Quantum bond vibrations in an acyclic C₁₄H₁₆⁺ skeleton

In a Su–Schrieffer–Heeger model without Coulomb terms, 13 π electrons in all, each of spin ½, move on 14 carbon atoms, bonded along 1–2–3–4–5–6–7–8–9–10, 3–14, 6–13, 8–11–12. The one-electron matrix h has −t on each of the 13 bonds, and each t is the coordinate of its own untruncated oscillator, with the potential (t − 1)²/κ and the quantum ω. In units of an unstrained bond's hopping, κ = 0.5 and ω = 0.1. Enclose the ground energy E, counted from the free oscillators' zero-point energy.

Bounds are rounded outwards (lower ones down, upper ones up), and both terms of a bond's energy are rounded so as to lower it. The tables' gaps come from the printed numbers.

At t = 1, det(x + h) = (x − 1)(x + 1)(x⁴ − 4x² + 1)(x⁸ − 8x⁶ + 18x⁴ − 11x² + 1). The occupied Hückel levels are −2.143, −1.932, −1.583, −1.000, −0.890, −0.518, −0.331, the last singly, which give −16.463. A Lewis structure that doubles 1–2, 3–14, 4–5, 6–13, 7–8, 9–10, at t = 1.5, gives E ≤ −6·2.5 = −15.

At any geometry the electrons' energy is at least −tr|X| − μ, with X = h − μ, and tr|X| ≤ tr(A + XA⁻¹X)/2 for every matrix A > 0. That is quadratic in the t's, so H lies above a set of softened harmonic oscillators. For μ = 0 and a diagonal A, each atom adds −A/2. A bond gains −ct², with c the mean of 1/A on its two atoms, and its ground energy is −c/(1 − κc) + (ω/2)(√(1 − κc) − 1).
A = 1.9, as in McClelland's bound, gives E ≥ −14·0.95 − 13(0.7143 + 0.0071) = −22.6782. Better, take A = 1.4 on the five atoms with one bond, 1.9 on the six atoms with two bonds and 2.3 on the three atoms with three bonds:
three bonds of type 1–2: c = 165/266, 1 − κc = 367/532, energy −0.8992 − 0.0085
two bonds of type 1–3: c = 185/322, 1 − κc = 459/644, energy −0.8062 − 0.0078
one bond of type 2–2: c = 10/19, 1 − κc = 14/19, energy −0.7143 − 0.0071
seven bonds of type 2–3: c = 210/437, 1 − κc = 332/437, energy −0.6326 − 0.0065
So E ≥ −(5·1.4 + 6·1.9 + 3·2.3)/2 − 3·0.9077 − 2·0.814 − 1·0.7214 − 7·0.6391 = −22.1962.

From above, relaxing the bonds to t = 1 + κp, with p the bond order, moves the levels to −2.75, −2.49, −2.06, −1.44, −1.29, −0.80, −0.51, at an elastic cost of 2.868. From the unrounded levels, that determinant gives E ≤ −19.299, and mixing in states with one phonon and one electron–hole pair gives E ≤ −19.332 (40 ms). The tables give upper minus lower bound relative to the upper bound's gain over Hückel, here 2.869. The choice A = |X|, with μ at the Fermi level, makes the inequality exact at one geometry, but here μ lies on the half-filled level, so |X| is singular. The first two rows are worked above, and the last bound is a separate certificate with a full matrix A.
A | E ≥ | gap
a number | −22.6782 | 117%
by number of bonds | −22.1962 | 100%
optimized (30 ms) | −19.609 | 9.7%

The optimized A leaves frequencies of 0.35, 0.52, 0.53, 0.60, 0.63, 0.66, 0.70, 0.74, 0.81, 0.83, 0.85, 0.86, 0.87 times ω. Against the determinant it loses 0.310, 35% of that in the potential's minimum and 65% in zero-point energy, while the phonon admixture gains 0.033. Uncertified:
bonds | relaxed t | mean t in the lower bound
1–2 | 1.47 | 1.46
2–3 | 1.18 | 1.18
3–4, 5–6 | 1.21 | 1.21
3–14 | 1.41 | 1.40
4–5 | 1.40 | 1.40
6–7 | 1.25 | 1.24
6–13 | 1.34 | 1.35
7–8 | 1.32 | 1.33
8–9, 8–11 | 1.22 | 1.21
9–10, 11–12 | 1.44 | 1.44

one change | range of relaxed t | E ≥, optimized A | E ≤ | gap
ω = 0.03 | as above | −19.456 | −19.309 | 5.2%
ω = 0.3 | as above | −19.964 | −19.386 | 20%
ω = 0.5 | as above | −20.269 | −19.431 | 28%
ω = 1 | as above | −20.947 | −19.520 | 47%
κ = 0.1 | 1.04 to 1.09 | −17.123 | −17.032 | 16%
κ = 0.2 | 1.08 to 1.18 | −17.748 | −17.605 | 13%
κ = 0.3 | 1.11 to 1.28 | −18.370 | −18.179 | 11%
κ = 1.2 | 1.35 to 2.15 | −23.990 | −23.421 | 8.2%
κ = 1.5 | 1.40 to 2.44 | −25.901 | −25.196 | 8.1%